Ground-state bootstrap of four capacitively coupled Josephson junctions

Superconducting islands 1, 2, 3 and 4 and the ground, 0, are joined by the junctions 1–0 (area 2), 1–2 (area 0.5), 2–3 (area 0.75) and 4–0. A junction of the default area, 1, has capacitance C and Josephson energy 10, in units of e²/2C. A further capacitance 2C joins 3–4. H = 4nᵀc⁻¹n + V, where c is the capacitance matrix in units of C, nⱼ = −i ∂/∂φⱼ counts Cooper pairs, with no cut-off, and
  V = −20 cos φ₁ − 10 cos φ₄ − 5 cos(φ₁ − φ₂) − 7.5 cos(φ₂ − φ₃).
Bound the ground energy E₀ on both sides.

Bounds are rounded outwards (lower ones down, upper ones up). Gaps and growth factors come from the printed numbers.

Here c = [2.5, −0.5, 0, 0; −0.5, 1.25, −0.75, 0; 0, −0.75, 2.75, −2; 0, 0, −2, 3], so the charging energy is 1.8125n₁² + 2.125n₁n₂ + 1.125n₁n₃ + 0.75n₁n₄ + 5.3125n₂² + 5.625n₂n₃ + 3.75n₂n₄ + 4.3125n₃² + 5.75n₃n₄ + 3.25n₄². The ground state is invariant under (φ₁, φ₂, φ₃, φ₄) → (−φ₁, −φ₂, −φ₃, −φ₄). For an angle θ, write i[H, θ] = 2κm with [θ, m] = i, and V′ = i[m, V]. The stationarity of m sin tθ is the recursion 2κt⟨m cos tθ m⟩ = ⟨V′ sin tθ⟩ − ½κt³⟨cos tθ⟩. For instance, at t = 1:
  θ = φ₁: κ = 1.8125, m = (29n₁ + 17n₂ + 9n₃ + 6n₄)/29, V′ = (580 sin φ₁ + 60 sin φ₄ + 60 sin(φ₁ − φ₂) + 60 sin(φ₂ − φ₃))/29
    ⟨m cos θ m⟩ = (9280 − 841⟨cos φ₁⟩ + 960⟨cos φ₂⟩ − 9280⟨cos 2φ₁⟩ − 960⟨cos(φ₁ + φ₄)⟩ + 960⟨cos(φ₁ − φ₄)⟩ − 960⟨cos(2φ₁ − φ₂)⟩ − 960⟨cos(φ₁ + φ₂ − φ₃)⟩ + 960⟨cos(φ₁ − φ₂ + φ₃)⟩)/3364
  θ = φ₁ − φ₂: κ = 5, m = 0.15n₁ − 0.85n₂ − 0.45n₃ − 0.3n₄, V′ = 3 sin φ₁ − 3 sin φ₄ + 5 sin(φ₁ − φ₂) − 3 sin(φ₂ − φ₃)
    ⟨m cos θ m⟩ = 0.25 + 0.15⟨cos φ₂⟩ + 0.15⟨cos(φ₁ − φ₃)⟩ − 0.25⟨cos(φ₁ − φ₂)⟩ − 0.15⟨cos(2φ₁ − φ₂)⟩ + 0.15⟨cos(φ₁ − φ₂ + φ₄)⟩ − 0.15⟨cos(φ₁ − φ₂ − φ₄)⟩ − 0.25⟨cos(2φ₁ − 2φ₂)⟩ − 0.15⟨cos(φ₁ − 2φ₂ + φ₃)⟩

For a real periodic F, H is the local energy ε = (H exp F)/exp F plus a positive form in the operators ∂ⱼ − ∂ⱼF. Take
  F = 2.1 cos φ₁ + 1.1 cos φ₄ + 0.5 cos(φ₁ − φ₂) + 0.8 cos(φ₂ − φ₃)
  ∂₁F = −2.1 sin φ₁ − 0.5 sin(φ₁ − φ₂)
  ∂₂F = 0.5 sin(φ₁ − φ₂) − 0.8 sin(φ₂ − φ₃)
  ∂₃F = 0.8 sin(φ₂ − φ₃)
  ∂₄F = −1.1 sin φ₄
  ε = (−25177 − 51820 cos φ₁ − 2520 cos φ₂ − 20560 cos φ₄ + 12789 cos 2φ₁ + 2772 cos(φ₁ + φ₄) − 2772 cos(φ₁ − φ₄) − 2560 cos(φ₁ − φ₃) − 8000 cos(φ₁ − φ₂) − 13760 cos(φ₂ − φ₃) + 6292 cos 2φ₄ + 2520 cos(2φ₁ − φ₂) + 2688 cos(φ₁ + φ₂ − φ₃) − 2688 cos(φ₁ − φ₂ + φ₃) − 2640 cos(φ₁ − φ₂ + φ₄) + 2640 cos(φ₁ − φ₂ − φ₄) − 2816 cos(φ₂ − φ₃ + φ₄) + 2816 cos(φ₂ − φ₃ − φ₄) + 2000 cos(2φ₁ − 2φ₂) + 2560 cos(φ₁ − 2φ₂ + φ₃) + 4096 cos(2φ₂ − 2φ₃))/3200
A sum of squares proves ε ≥ −30.8, so E₀ ≥ −30.8.

At level L, an operator O combines products of up to L of V's exponentials, and of up to L − 1 with one nⱼ. Every state has ⟨O†O⟩ ≥ 0, and the ground state is stationary and has ⟨O†[H, O]⟩ ≥ 0 too. The least and greatest ⟨H⟩ that they allow bound E₀, by exactly checked semidefinite duals. The gap is from the lower bound to the best trial energy, relative to the zero-point energy, E₀ − min V ≈ 14.0.

L | operators | lower, from ⟨O†O⟩ alone | lower | upper | gap | seconds
1 | 13 | −29.9 | −29.7 | none | 0.083 | 0.1
2 | 77 | −28.65 | −28.583 | −23.5 | 0.0034 | 24

Trial states give E₀ ≤ −25.6 (a product state) and E₀ ≤ −28.535 (all |nⱼ| ≤ 6). With constraints left out at level 2:

restriction | lower | distance from the best trial energy grows by
⟨O†[H, O]⟩ ≥ 0 only at level 1, stationarity kept | −28.64 | ×2.2
no new operator uses φ₁ − φ₂ | −28.82 | ×5.9
no new operator uses φ₂ − φ₃ | −28.83 | ×6.1

The constraints bound other means too. The last two columns are uncertified.

mean of | certified at level 2, with ⟨H⟩ ≤ the trial energy | an optimum of ⟨O†O⟩ ≥ 0 at level 1 | product state
cos φ₁ | [0.8925, 0.8960] | 0.90 | 0.90
cos(φ₁ − φ₂) | [0.652, 0.694] | 0.70 | 0.66
cos(φ₂ − φ₃) | [0.740, 0.763] | 0.76 | 0.48
cos φ₄ | [0.797, 0.810] | 0.81 | 0.80

The harmonic approximation min V + ½Σω, with min V ≈ −42.5 and ω ≈ 2.74, 8.94, 8.94, 8.94, gives −27.72, which is provably too high.